Three proposed lower bounds for 3 electrons (2 up, 1 down) in a 3D trap

In the 3D continuum and in oscillator units, 3 electrons (2 up, 1 down) have H = Σ (pᵢ² + rᵢ²)/2 + Σ 3/(4rᵢⱼ), with three pairs. E is the lowest energy.
Test these claims.
(a) The ground state without repulsion, at 11/2, has a mean rᵢⱼ² of 4. By Jensen's inequality E ≥ 11/2 + 2.25/√4.
(b) Add a neutralizing ball of radius 2.2. The field's energy is positive, so Σ 1/rᵢⱼ ≥ 0.9·3²/2.2 − Σ rᵢⱼ²/(2·2.2³), and E ≥ 3/2 + 4·√(1 − 2.25/2.2³) + 6.075/2.2.
(c) Use 1/r ≥ 3/(2·2.2) − r²/(2·2.2³). An antisymmetric state of 3 fermions needs 2 quanta, so E ≥ 3/2 + 5·√(1 − 2.25/2.2³) + 3.375/2.2.

Final and intermediate bounds are rounded outwards (lower ones down, upper ones up), with their coefficients rounded in the safe direction. The gap comes from the printed bounds.

1. A determinant. Fill the unit oscillator's orbitals, labelled by Cartesian quanta: (0,0,0) (1,0,0) for spin up; (0,0,0) for spin down. The pair distribution follows from the form factors ⟨a|e^(ik·r)|b⟩, quoted without e^(−x/2), where x = k²/2. Each mode contributes the Laguerre polynomial Lₙ(y) on the diagonal, and the squared modulus (m!/n!)y^(n−m)[Lₘ^(n−m)(y)]² between m < n quanta, with y half the square of that component of k. The squared form factors between different orbitals average to x/3 for (0,0,0)(1,0,0).
Averaged over directions, the square of the diagonal form factors' sum is 9 − 2x + x²/5.
Exchange removes the sum of all squared moduli, 2 + x²/5 (spin up) and 1 (spin down).
Halving the rest, Σ⟨e^(ik·rᵢⱼ)⟩ = (3 − x)e^(−x). By Fourier transformation, xʲe^(−x) adds to ⟨rˢ⟩ the Gaussian's value times (−s/2)(1 − s/2)…(j − 1 − s/2).
In Σ⟨1/rᵢⱼ⟩ the powers of x count as 1, 1/2 times √(2/π), which gives (3 − 1/2)·√(2/π) ≤ 1.9948.
No particle can lose a quantum, so the centre of mass is in its ground state, and the relative motion has the oscillator energy 1 + 3 = 4, half of it kinetic.

2. The upper bound. Stretching only the relative coordinates by t gives ⟨H⟩ ≤ 3/2 + 2/t² + 2t² + 1.4961/t. At t = 1.1, E ≤ 6.933.

3. A bound that holds. 1/r is convex in r², so 1/r ≥ 3/(2d) − r²/(2d³) for any d > 0, which leaves a solvable oscillator. The sum of rᵢⱼ² is the particle number times the sum of squared distances from the centre of mass, so only the relative modes soften, to a frequency Ω. Here Ω² = 1 − 2.25/d³ and the constant is 3.375/d. Filling shells, the relative modes give at least 4Ω. At and near the optimized d:
d = 1.9: Ω = √(1 − 2.25/1.9³) ≥ 0.8197 and E ≥ 3/2 + 4·0.8197 + 3.375/1.9 ≥ 6.555
d = 2.1: Ω = √(1 − 2.25/2.1³) ≥ 0.8700 and E ≥ 3/2 + 4·0.8700 + 3.375/2.1 ≥ 6.587
d = 2.7: Ω = √(1 − 2.25/2.7³) ≥ 0.9411 and E ≥ 3/2 + 4·0.9411 + 3.375/2.7 ≥ 6.514

4. The claims.
(a) comes to 6.625, which the bounds here don't decide. The argument fails. Jensen's inequality needs the mean rᵢⱼ² of the interacting state, which is free to expand.
(b) comes to 7.813 (rounded down), and is false: the trial state lies at least 0.88 below it. The field's energy includes each electron's own, which has to be made finite by smearing and then subtracted. With balls, that takes off at least 0.9·3^(4/3)/2.2.
(c) comes to 7.474 (rounded down), and is false: the trial state lies at least 0.541 below it. The spatial function is antisymmetric only within the 2 up and the 1 down, which needs one quantum.

Result: 6.587 ≤ E ≤ 6.933. The gap is 24.1% of the trial energy's rise above the free level, 6.933 − 11/2 = 1.433.